Is there a gap in a chain of 4 species with biased exchange?

Each site of an infinite chain has the states |0⟩, |1⟩, |2⟩, |3⟩, and H = Σhᵢ, where hᵢ acts on 2 consecutive sites as P₁ + P₂ + P₃ + P₄ + P₅ + P₆, with orthogonal projectors on
P₁: |01⟩ − 2|10⟩
P₂: |02⟩ − 4|20⟩
P₃: |03⟩ − 2|30⟩
P₄: |12⟩ − 2|21⟩
P₅: 2|13⟩ − 3|31⟩
P₆: |23⟩ − 4|32⟩
Bound Δ, the infimum of the positive spectrum over all finite defects and domain walls between zero-energy states.

All bounds are rounded outwards (lower ones down, upper ones up). The factor after “at least” comes from the printed bounds, and is rounded down.

The moves conserve the counts N(1), N(2) and N(3). Up to period 3, the repeating patterns on which no term acts are 0, 1, 2 and 3.

Upper bounds. H maps a finite defect in such patterns only to other shapes and positions of it, and any positive level among these is at least Δ (z is the Bloch phase per step, tried at ±1). A search of hundreds of defects for low levels gave these examples:
- …000 2 000… only hops, in steps of 1. On it 17H = 17 − 4z − 4z⁻¹. At z = 1 this is 9/17.
- …000 1 000… only hops, in steps of 1. On it 5H = 5 − 2z − 2z⁻¹. At z = 1 this is 1/5.
- …111 3 111… only hops, in steps of 1. On it 13H = 13 − 6z − 6z⁻¹. At z = 1 this is 1/13.

On 3 sites, h₁+h₂ splits the strings on which it acts into connected classes. Those with the lowest nonzero levels are:
001 010 100 (and 5 more with this spectrum): [[1,−2,0], [−2,5,−2], [0,−2,4]]/5, eigenvalues 0, 3/5, 7/5
013 031 103 130 301 310: [[33,−30,−26,0,0,0], [−30,58,0,0,−26,0], [−26,0,65,−26,0,0], [0,0,−26,72,0,−30], [0,−26,0,0,65,−26], [0,0,0,−30,−26,97]]/65, eigenvalues 0, 3/5 (×2), 7/5 (×2), 2
023 032 203 230 302 320: [[10,−20,−20,0,0,0], [−20,97,0,0,−34,0], [−20,0,97,−34,0,0], [0,0,−34,73,0,−20], [0,−34,0,0,73,−20], [0,0,0,−20,−20,160]]/85, characteristic polynomial x(x − 2)(289x² − 578x + 237)², eigenvalues 0, (17 − 2√13)/17 (×2), (17 + 2√13)/17 (×2), 2
113 131 311 (and 1 more with this spectrum): [[4,−6,0], [−6,13,−6], [0,−6,9]]/13, eigenvalues 0, 7/13, 19/13
123 132 213 231 312 321: [[286,−260,−442,0,0,0], [−260,1380,0,0,−510,0], [−442,0,1224,−510,0,0], [0,0,−510,830,0,−260], [0,−510,0,0,986,−442], [0,0,0,−260,−442,1924]]/1105, characteristic polynomial x(x − 2)(221x² − 442x + 168)², eigenvalues 0, 0.510 (×2), 1.49 (×2), 2

Lower bounds. Let εₘ be the least nonzero level of m consecutive terms with open ends. Terms more than 1 apart commute, so their products are ≥ 0, and ‖h‖ ≤ 1. Squaring the block and adding its translates, as Knabe did, then gives Δ ≥ (mεₘ − 1)/(m − 1). Gosset and Mozgunov's weights j(m + 1 − j) on the terms give (35/32)(ε₅ − 1/7) at m = 5. A semidefinite program also finds a γ for which H² − γH splits into positive m-term pieces and positive distant products, so Δ ≥ γ.
m | largest matrix | εₘ ≥ | in the class of | Knabe | Gosset–Mozgunov | unknowns in the program | γ | seconds
2 | 6 | 0.5102 | 123 | 0.0204 | 0.0204 | 6 | 0.0769230 | 0.06
3 | 24 | 0.3232 | 1123 | none | 0.0322 | – | not run | 0.03
4 | 60 | 0.2352 | 11123 | none | 0.0419 | – | not run | 0.08
5 | 180 | 0.1874 | 111123 | none | 0.0487 | – | not run | 0.3

A short certificate, checked exactly, is M = {h₁,h₂} + ΣᵢΣ_P aᵢ(P) Pᵢ ≥ 0, where h = ΣP:
projector | a₁, a₂ | 1 − Σa
P₁, P₂, P₃ | 1/2, 11/26 | 1/13
P₄ | 2/3, 10/39 | 1/13
P₅ | 6/13, 6/13 | 1/13
P₆ | 1/3, 23/39 | 1/13
The anticommutators have total weight 1 at distance 1, as in H², and farther terms commute and have products ≥ 0. So the translates of M add up to at most H² − (1/13)H, and Δ ≥ 1/13. On each class of connected states on which a term acts, M is
001 010 100 (and 3 more with this spectrum): [[55,−162,104], [−162,493,−338], [104,−338,260]]/650, characteristic polynomial x(32500x² − 40400x + 1407), eigenvalues 0, 0.0359, 1.21
002 020 200 (and 1 more with this spectrum): [[187,−852,416], [−852,4045,−2548], [416,−2548,3536]]/7514, eigenvalues 0, 0.171, 0.863
012 021 102 120 201 210: eigenvalues 0, 0.0636, 0.137, 0.866, 0.946, …
013 031 103 130 301 310: eigenvalues 0, 0.0359, 0.0450, 1.21, 1.23, …
023 032 203 230 302 320: eigenvalues 0, 0.0201, 0.0636, 1.26, 1.37, …
112 121 211 (and 1 more with this spectrum): [[50,−178,156], [−178,642,−572], [156,−572,520]]/975, characteristic polynomial x(24375x² − 30300x + 224), eigenvalues 0, 0.00744, 1.24
113 131 311 (and 1 more with this spectrum): [[24,−60,36], [−60,150,−90], [36,−90,54]]/169, eigenvalues 0 (×2), 228/169
123 132 213 231 312 321: eigenvalues 0, 0.00134, 0.0265, 1.46, 1.55, …
223 232 322 (and 1 more with this spectrum): [[391,−1720,624], [−1720,7725,−3380], [624,−3380,3536]]/11271, eigenvalues 0, 0.151, 0.883

The certificate meets the last defect's level, so Δ = 1/13 exactly. The level ε₅ exceeds Δ by a factor of at least 2.4.